Heat-bath dynamics of an Ising chain with second-neighbour coupling

Each site of an infinite chain has a spin + or −. A configuration's weight has a factor 3/2 for each pair of equal neighbours and 1/3 for each equal pair at distance 2. At rate 1 each site is redrawn given all the others. Bound the generator's gap Δ in equilibrium.

All bounds are rounded outwards (lower ones down, upper ones up), and net rates are rounded down. The percentage width comes from the printed bounds, as does the percentage after “at least”, which is rounded down.

Minus the generator is H = Σhᵢ, with projectors hᵢ = 1 − (conditional average over site i). In each context, with a dot for that site, the odds of +:− are
1:4 in ++·++
9:4 in ++·+− −+·++
1:9 in ++·−+ +−·++
1:1 in ++·−− +−·+− −+·−+ −−·++
4:81 in +−·−+
4:9 in +−·−− −−·−+
81:4 in −+·+−
9:1 in −+·−− −−·+−
4:1 in −−·−−

Path coupling gives Δ ≥ κ if a one-site difference between two copies always heals faster, by κ, than it spreads. It spreads to a neighbour at the difference of that neighbour's two flip rates. The worst contexts, one for each net rate:
context | healing rate | spreading rates at offsets −2,−1,1,2 | net
+++−·+−−+ | 1 | 2/5, 1/10, 1/10, 2/5 | 0
++−+·+−++ | 1 | 32/65, 9/170, 9/170, 32/65 | −20/221
++++·+−++ | 1 | 32/65, 1/10, 9/170, 32/65 | −0.138
++++·++++ | 1 | 32/65, 1/10, 1/10, 32/65 | −12/65
++++·−+−− | 1 | 32/65, 5/26, 5/26, 32/65 | −24/65
So it fails.

H² is H plus anticommutators, and only nearby ones can be negative. They obey {hᵢ,hⱼ} ≥ −c(hᵢ + hⱼ), with c the largest canonical correlation below 1 between the two sites, given the rest. The leading cases at each distance, one for each nonzero value:
context | joint weights | c²
++··++ | [[1,4], [4,36]] | 20²/(5·40·5·40) = 1/100
++··+− | [[9,4], [36,36]] | 180²/(13·72·45·40) = 1/52
++··−+ | [[9,81], [4,81]] | 405²/(90·85·13·162) = 9/884
++··−− | [[9,9], [4,9]] | 45²/(18·13·13·18) = 25/676
+−··+− | [[81,4], [729,81]] | 3645²/(85·810·810·85) = 0.00280
++·+·++ | [[9,36], [36,16]] | 1152²/(45·52·45·52) = 1024/4225
++·+·+− | [[81,36], [324,16]] | 10368²/(117·340·405·52) = 9216/71825
++·+·−+ | [[1,9], [4,4]] | 32²/(10·8·5·13) = 64/325
++·−·++ | [[1,9], [9,9]] | 72²/(10·18·10·18) = 4/25
++·−·−+ | [[4,81], [36,81]] | 2592²/(85·117·40·162) = 576/5525
+−·−·−+ | [[16,324], [324,729]] | 93312²/(340·1053·340·1053) = 82944/1221025
So c ≤ 5/26 and 32/65 at distances 1 and 2: H² ≥ (1 − 2Σc)H has coefficient −24/65 and fails.

The transfer matrix on ++, +−, −+, −− is [[3,6,0,0], [0,0,2,9], [9,2,0,0], [0,0,6,3]]/6. From (6x² − x + 8)(6x² − 5x − 8) = 0 its top eigenvalue is (5 + √217)/12, with left vector (1, 0.7628, 0.7628, 1) and right (1, 1.144, 1.144, 1). Unrounded, these give P(+++) = 0.081, P(++−) = 0.186, P(+−+) = 0.047, P(+−−) = 0.186, P(−++) = 0.186, P(−+−) = 0.047, P(−−+) = 0.186, P(−−−) = 0.081.

Upper bounds. A test function Σₓe^(ikx)uₓ gives Δ ≤ f/S, its Dirichlet form over its variance, per site. Below, [w] is 1 where the string w occurs and 0 elsewhere. For u = spin at k = π/2, f sums probability × rate × |change|² over one direction of each move that contributes: ++(−→+)++ 0.0300 × 1/5 × 4; ++(−→+)+− 0.00764 × 9/13 × 4; ++(−→+)−+ 0.103 × 1/10 × 4; ++(−→+)−− 0.0450 × 1/2 × 4; −+(−→+)++ 0.00764 × 9/13 × 4; −+(−→+)+− 0.00194 × 81/85 × 4; −+(−→+)−+ 0.0262 × 1/2 × 4; −+(−→+)−− 0.0115 × 9/10 × 4; +−(−→+)++ 0.103 × 1/10 × 4; +−(−→+)+− 0.0262 × 1/2 × 4; +−(−→+)−+ 0.0393 × 4/85 × 4; +−(−→+)−− 0.0172 × 4/13 × 4; −−(−→+)++ 0.0450 × 1/2 × 4; −−(−→+)+− 0.0115 × 9/10 × 4; −−(−→+)−+ 0.0172 × 4/13 × 4; −−(−→+)−− 0.00751 × 4/5 × 4. S is the Fourier sum of the covariances at all distances, and both come from unrounded values. The best few distinct bounds from each length of string, with k the best multiple of π/2 or π/3 for each u:
u | mean | covariance at distance 0, 1, … | k | S | f | Δ ≤
spin | 0 | 1.00, 0.0679, −0.486 | π/2 | 2.82 | 0.597 | 0.212
[++] | 0.267 | 0.196, 0.00991, −0.0466 | π/2 | 0.390 | 0.149 | 0.383
[+++] | 0.0812 | 0.0746, 0.0181, 0.000916 | π/3 | 0.1069 | 0.1232 | 1.16
[++−] | 0.186 | 0.151, −0.0345, −0.0345 | π/2 | 0.319 | 0.141 | 0.443
[++−−] | 0.148 | 0.126, −0.0219, −0.0219, −0.0219 | π/2 | 0.2450 | 0.1144 | 0.467
Optimizing u on 3, 4, 5, 7, 9 sites (4, 8, 16, 64, 256 parameters, 0.7 s) gives Δ ≤ 0.2029, 0.2027, 0.2024, 0.2023, 0.2023 at k = 23π/48.

Lower bounds. Let εₘ be the least nonzero level of m consecutive terms with the worst fixed boundary. Terms more than 2 apart commute, so their products are ≥ 0, and ‖h‖ ≤ 1. Squaring the block and adding its translates, as Knabe did, then gives Δ ≥ (mεₘ − 2²)/(m − 2), which no length below makes positive. A semidefinite program also finds a γ for which H² − γH splits into positive m-term pieces and positive distant products, so Δ ≥ γ.
m | largest matrix | εₘ ≥ | that boundary | unknowns in the program | γ | seconds
3 | 8 | 0.5566 | ++…−− | 96 | 0.171 | 0.1
4 | 16 | 0.5164 | ++…++ | 448 | 0.188 | 0.2
5 | 32 | 0.4081 | ++…++ | 1920 | 0.191 | 2
6 | 64 | 0.3848 | ++…++ | 7936 | 0.1969 | 66
7 | 128 | 0.3387 | ++…−− | – | not run | 0.2
8 | 256 | 0.3191 | ++…−− | – | not run | 0.7

So 0.1969 ≤ Δ ≤ 0.2023, a width of 2.7% of the upper bound. The level ε₈ exceeds Δ by at least 57%.